Is there a gap in a four-state chain with the moves 01 ↔ 23, 02 ↔ 20 and 13 ↔ 31?

Each site of an infinite chain has the states |0⟩, |1⟩, |2⟩, |3⟩, and H = Σhᵢ, where hᵢ acts on 2 consecutive sites as P₁ + P₂ + P₃ + (1/2)P₄, with orthogonal projectors on
P₁: |01⟩ − 2|23⟩
P₂: 2|02⟩ − |20⟩
P₃: |13⟩ − |31⟩
P₄: |30⟩
Bound Δ, the infimum of the positive spectrum over all finite defects and domain walls between zero-energy states.

Lower bounds on the levels εₘ are rounded down.

The moves conserve the counts N(1) + N(2) and N(1) + N(3). Up to period 3, the repeating patterns on which no term acts are 0, 1, 2, 3, 12, 112 and 122.

On 3 sites, h₁+h₂ splits the strings on which it acts into connected classes:
001 023 203: [[1,−2,0], [−2,8,−2], [0,−2,1]]/5, eigenvalues 0, 1/5, 9/5
002 020 200 (and 1 more with this spectrum): [[4,−2,0], [−2,5,−2], [0,−2,1]]/5, eigenvalues 0, 3/5, 7/5
010 230 (and 1 more with this spectrum): [[2,−4], [−4,13]]/10, characteristic polynomial 10x² − 15x + 1, eigenvalues (15 − √185)/20, (15 + √185)/20
011 213 231: [[2,0,−4], [0,5,−5], [−4,−5,13]]/10, characteristic polynomial x(5x² − 10x + 3), eigenvalues 0, (5 − √10)/5, (5 + √10)/5
012 232 (and 3 more with this spectrum): [[1,−2], [−2,4]]/5, eigenvalues 0, 1
013 031 233: [[7,−5,−4], [−5,5,0], [−4,0,8]]/10, characteristic polynomial x(10x² − 20x + 9), eigenvalues 0, (10 − √10)/10, (10 + √10)/10
021 201 223: [[4,−2,0], [−2,2,−2], [0,−2,4]]/5, eigenvalues 0, 4/5, 6/5
030 (and 3 more with this spectrum): 1/2
113 131 311 (and 1 more with this spectrum): [[1,−1,0], [−1,2,−1], [0,−1,1]]/2, eigenvalues 0, 1/2, 3/2
130 310: [[2,−1], [−1,1]]/2, characteristic polynomial 4x² − 6x + 1, eigenvalues (3 − √5)/4, (3 + √5)/4
301 323: [[7,−4], [−4,8]]/10, characteristic polynomial 10x² − 15x + 4, eigenvalues (15 − √65)/20, (15 + √65)/20

Lower bounds. Let εₘ be the least nonzero level of m consecutive terms with open ends. Terms more than 1 apart commute, so their products are ≥ 0, and ‖h‖ ≤ 1. Squaring the block and adding its translates, as Knabe did, then gives Δ ≥ (mεₘ − 1)/(m − 1), which no length below makes positive. A semidefinite program also looks for a γ for which H² − γH splits into positive m-term pieces and positive distant products, so Δ ≥ γ.
m | largest matrix | εₘ ≥ | in the class of | unknowns in the program | γ | seconds
2 | 3 | 0.0699 | 010 | 4 | fails (≈ −0.56) | 0.04
3 | 6 | 0.0142 | 3022 | 44 | fails (≈ −0.093) | 0.1
4 | 10 | 0.00331 | 30222 | 338 | fails (≈ −0.046) | 0.5
5 | 20 | 0.000808 | 302222 | – | not run | 0.6

Upper bounds. H maps a finite defect in such patterns only to other shapes and positions of it, and any positive level among these is at least Δ (z is the Bloch phase per step, tried at ±1). A search of dozens of defects for low levels gave these examples:
- …000 2 000… only hops, in steps of 1. On it 5H = 5 − 2z − 2z⁻¹. At z = 1 this is 1/5.
- …111 3 111… only hops, in steps of 1. On it 2H = 2 − z − z⁻¹. Its rank is 0 at z = 1 but 1 at z = −1. So a band rises continuously from zero, as about 0.50 times the squared change in wave number.

Hence Δ = 0, and no block of any length could give a positive bound.